The 0–0 Franck–Condon factor for ²⁷Al¹⁴N⁻ → ²⁷Al¹⁴N

In the photodetachment of ²⁷Al¹⁴N⁻, each electronic state has a vibrational Hamiltonian H = −B d²/dρ² + V on ρ = r/rₑ > 0, where r is the bond length and z = 1 − 1/ρ. In cm⁻¹, for the reduced mass 9.2187 u, without rotation or electron spin:

²⁷Al¹⁴N⁻ (²Σ⁺): rₑ = 1.706 Å, B = 0.6283, V = 326800z² − 315000z³ − 504000z⁴ − 761000z⁵ + 8400000z⁶, fitted to B3LYP/def2-TZVPPD energies from 1.49 to 2.08 Å.
²⁷Al¹⁴N (³Π): rₑ = 1.792 Å, B = 0.5694, V = 243300z² − 307000z³ − 128000z⁴ − 87000z⁵ + 3200000z⁶, fitted to B3LYP/def2-TZVPP energies from 1.56 to 2.23 Å.

Outside those ranges each V is only made to keep a single well. These rounded numbers define the problem. Use energy bounds to enclose q, the squared overlap in r of the two exact ground states. All claims are about this model, not about experiment.

Bounds, including any figure marked "at least", are rounded outwards (lower ones down, upper ones up), with Eckart's ε − L and α rounded up, and β − L down. Percentages, ratios and ⟨V⟩ (as ε less the kinetic energy) come from the printed numbers, but ε − L for several functions does not.

If a trial state has energy ε, and L ≤ E₀ and ε < β ≤ E₁, then Eckart's inequality limits its angle α from the ground state: sin²α ≤ (ε − L)/(β − L), in radians. A better L is Temple's, ε − σ²/(β − ε), where σ² is the energy variance. Kratzer's potential D(z − η)² supplies a first L, and β, through its levels D(1 − η)²(1 − g/n²), with g = D/B and n = v + ½ + √(g + ¼).

For ²⁷Al¹⁴N⁻, V ≥ 234400(z − 0.00034)² − 0.1 (g = 373070) gives L = 383.0, and V ≥ 235000(z − 0.001)² − 1 gives β = 1145.3. The state ρ^718.73 exp(−717ρ) has kinetic energy 0.6283·717²/1436.46 = 224.860 and ⟨V⟩ ≈ 226.636, so ε ≤ 451.496. Then sin²α ≤ 68.5/762.3, and α ≤ 0.305. Its energy variance is 206.6, so Temple's bound is L = 451.197, which gives sin²α ≤ 0.299/694.1 and α ≤ 0.0208. On a grid, uncertified, α = 0.0054.

For ²⁷Al¹⁴N, V ≥ 163000(z − 0.00034)² − 0.06 (g = 286270) gives L = 304.0, and V ≥ 163000(z − 0.001)² − 1 gives β = 907.4. The state ρ^651.95 exp(−650ρ) has kinetic energy 0.5694·650²/1302.9 = 184.643 and ⟨V⟩ ≈ 186.201, so ε ≤ 370.844. Then sin²α ≤ 66.9/603.4, and α ≤ 0.340. Its energy variance is 257.4, so Temple's bound is L = 370.363, which gives sin²α ≤ 0.481/537.0 and α ≤ 0.0300. On a grid, uncertified, α = 0.0072.

In r the trial states decay as exp(−420.28136r) and exp(−362.72321r), and peak at 1.7101 and 1.7974 Å. With I(n, k) = Γ(n)/kⁿ their overlap is

I(1371.68, 783.00457)/√(I(1438.46, 840.56272)·I(1304.9, 725.44642)) ≈ 0.65373 ≈ cos 0.85830.

Angles between states obey the triangle inequality, so with Temple's bounds the exact states are 0.85830 ± 0.0508 apart, and 0.37 ≤ q ≤ 0.48. The table's later rows mix in neighbouring powers of ρ, equally on both sides, and θ is the angle between the two trial states.

functions | L from | ε − L of ²⁷Al¹⁴N⁻ | α of ²⁷Al¹⁴N⁻ | ε − L of ²⁷Al¹⁴N | α of ²⁷Al¹⁴N | θ | q | width/0.427883 | time
1 | Kratzer | 68.5 | 0.305 | 66.9 | 0.340 | 0.8583 | [0.00, 0.96] | 224% | –
1 | Temple | 0.299 | 0.0208 | 0.481 | 0.0300 | 0.85830 | [0.37, 0.48] | 26% | 7 ms
3 | Temple | 0.296 | 0.0207 | 0.476 | 0.0298 | 0.85858 | [0.377, 0.478] | 24% | 10 ms
5 | Temple | 0.000127 | 0.000428 | 0.000415 | 0.000880 | 0.857809 | [0.4265, 0.4292] | 0.63% | 30 ms
7 | Temple | 9.54×10⁻⁶ | 0.000118 | 1.20×10⁻⁵ | 0.000150 | 0.8578009 | [0.42758, 0.42812] | 0.13% | 30 ms
9 | Temple | 3.58×10⁻⁸ | 7.19×10⁻⁶ | 3.36×10⁻⁷ | 2.51×10⁻⁵ | 0.85780030 | [0.427818, 0.427883] | 0.015% | 30 ms

Three functions gain almost nothing over one. From 1 to 9 functions the sum of Temple's two gaps shrinks 2100000-fold, but that of the angles, which go as their square roots, only 1600-fold. In the last row ²⁷Al¹⁴N contributes 78% of the total. Harmonic states exp(−a(r − rₑ)²/2), with a₁ = 247.799 and a₂ = 203.557 Å⁻² and centres 0.086 Å apart, would give q = [2√(a₁a₂)/(a₁ + a₂)]·exp(−0.086²a₁a₂/(a₁ + a₂)) ≈ 0.43545, too high by at least 0.0075. In the Franck–Condon approximation, at least 57.2% of the transitions leave ²⁷Al¹⁴N vibrationally excited. The nine functions put the zero-point energies in [451.41866, 451.41867] and [370.72852, 370.72853], so it changes by an amount in [−80.69015, −80.69013] cm⁻¹.

Gaps and ratios use the printed bounds unless stated. Intermediate decimals and uncertified values are each rounded from full precision.